Slowest relaxation of a stirred mixture of 3 species

N particles react by
2A ⇌ B + C, k = 2 forward, 1 back
2A ⇌ 2C, k = 8 forward, 2 back
A + B ⇌ 2B, k = 2 forward, 2 back
A + C ⇌ 2B, k = 1 forward, 2 back
2B ⇌ B + C, k = 4 forward, 2 back
B + C ⇌ 2C, k = 4 forward, 2 back
at rates k·nn′/N, or k·n(n − 1)/N for like reactants. Bound the master equation's least nonzero decay rate Δ, over all compositions, as N → ∞.

All bounds are rounded outwards (lower ones down, upper ones up). The percentage width comes from the printed bounds.

Write dp/dt = −Hp/N. Detailed balance holds at A:B:C = 1:1:2, so H is similar to a sum of positive terms hᵢⱼ, one for each pair of particles. Two particles: H = [[20,0,0,0,−1,−4], [0,2,0,−4,0,0], [0,0,1,−4,0,0], [0,−2,−1,16,−2,0], [−4,0,0,−8,7,−4], [−16,0,0,0,−4,8]] on AA,AB,AC,BB,BC,CC. So a pair term has norm 24.

Upper bounds. The fractions obey a′ = −20a² − 2ab − ac + 4b² + 2bc + 4c², b′ = 2a² + 2ab + 2ac − 10b² − 3bc + 2c², c′ = 18a² − ac + 6b² + bc − 6c². Near an equilibrium, linear observables are eigenfunctions up to an error of order 1/√N, so each nonzero eigenvalue x of the linearized dynamics is at least Δ. Its matrix is minus the Jacobian. For example, by composition A:B:C,
1:1:2 has [[44,−10,−17], [−10,24,−7], [−34,−14,24]]/4, x(2x² − 46x + 239) = 0, so Δ ≤ (23 − √51)/2 ≤ 7.9293.

Lower bounds. H² sums products of pair terms that coincide (≥ 0), share one particle (T) or are disjoint (R ≥ 0). If T + tR ≥ κH for n particles and some fixed t, averaging over the n-subsets of N particles gives T + tR(n − 3)/(N − 3) ≥ κH(N − 2)/(n − 2). For large N the left side is at most H², so Δ ≥ κ/(n − 2). For n = 3, κ is the least generalized eigenvalue away from the zero mode. On the class of connected states on which H acts:
AAA,AAB,AAC,ABB,ABC,ACC,BBB,BBC,BCC,CCC: H = [[60,0,0,0,−1,−4,0,0,0,0], [0,24,0,−4,0,0,0,−2,−4,0], [0,0,22,−4,0,0,0,0,−2,−12], [0,−4,−2,20,−2,0,−12,0,0,0], [−12,0,0,−8,10,−4,−12,−4,0,0], [−48,0,0,0,−4,10,0,−4,0,0], [0,0,0,−4,−1,0,48,−4,0,0], [0,−4,0,0,−2,−2,−24,30,−8,0], [0,−16,−4,0,0,0,0,−16,22,−12], [0,0,−16,0,0,0,0,0,−8,24]], T = [[2400,0,0,0,−43,−168,12,20,0,0], [0,172,16,−104,4,4,72,−22,−60,48], [0,32,214,−100,0,0,48,24,30,−204], [0,−104,−50,180,−6,0,−576,48,20,24], [−516,16,0,−24,62,12,−300,−40,16,0], [−2016,16,0,0,12,162,144,−76,16,0], [12,24,8,−192,−25,12,1608,−216,24,0], [120,−44,24,96,−20,−38,−1296,694,−264,72], [0,−240,60,80,16,16,288,−528,466,−372], [0,128,−272,64,0,0,0,96,−248,432]], κ = −0.7084
That proves nothing.

Lower bounds on Δ as n grows. Knabe's version uses only the n-particle gap ε and the pair term's norm, and the other columns are κ/(n − 2):
n | largest matrix | gap ε of H ≥ | Knabe (ε − 24)/(n − 2) | t = 0 | t = 1 | t = 100 | seconds
3 | 10 | 3.284 | none | fails (≈ −0.71) | fails (≈ −0.71) | fails (≈ −0.71) | 0.02
4 | 15 | 6.936 | none | 0.416 | 1.36 | 7.81 | 0.03
5 | 21 | 11.88 | none | 0.918 | 2.43 | 7.888 | 0.03
7 | 36 | 25.69 | 0.338 | 1.39 | 4.14 | 7.910 | 0.03
10 | 66 | 56.14 | 4.0175 | 1.74 | 6.35 | 7.918 | 0.04
15 | 136 | 108.1 | 6.46 | 2.01 | 7.46 | 7.9230 | 0.09
25 | 351 | 187.4 | 7.10 | 2.23 | 7.66 | 7.9259 | 0.6

So 7.9259 ≤ Δ ≤ 7.9293, a width of 0.043% of the upper bound. A worst state (uncertified) at n = 25, t = 100 has mean composition 24:27:49%, against 25:25:50% for the best equilibrium above.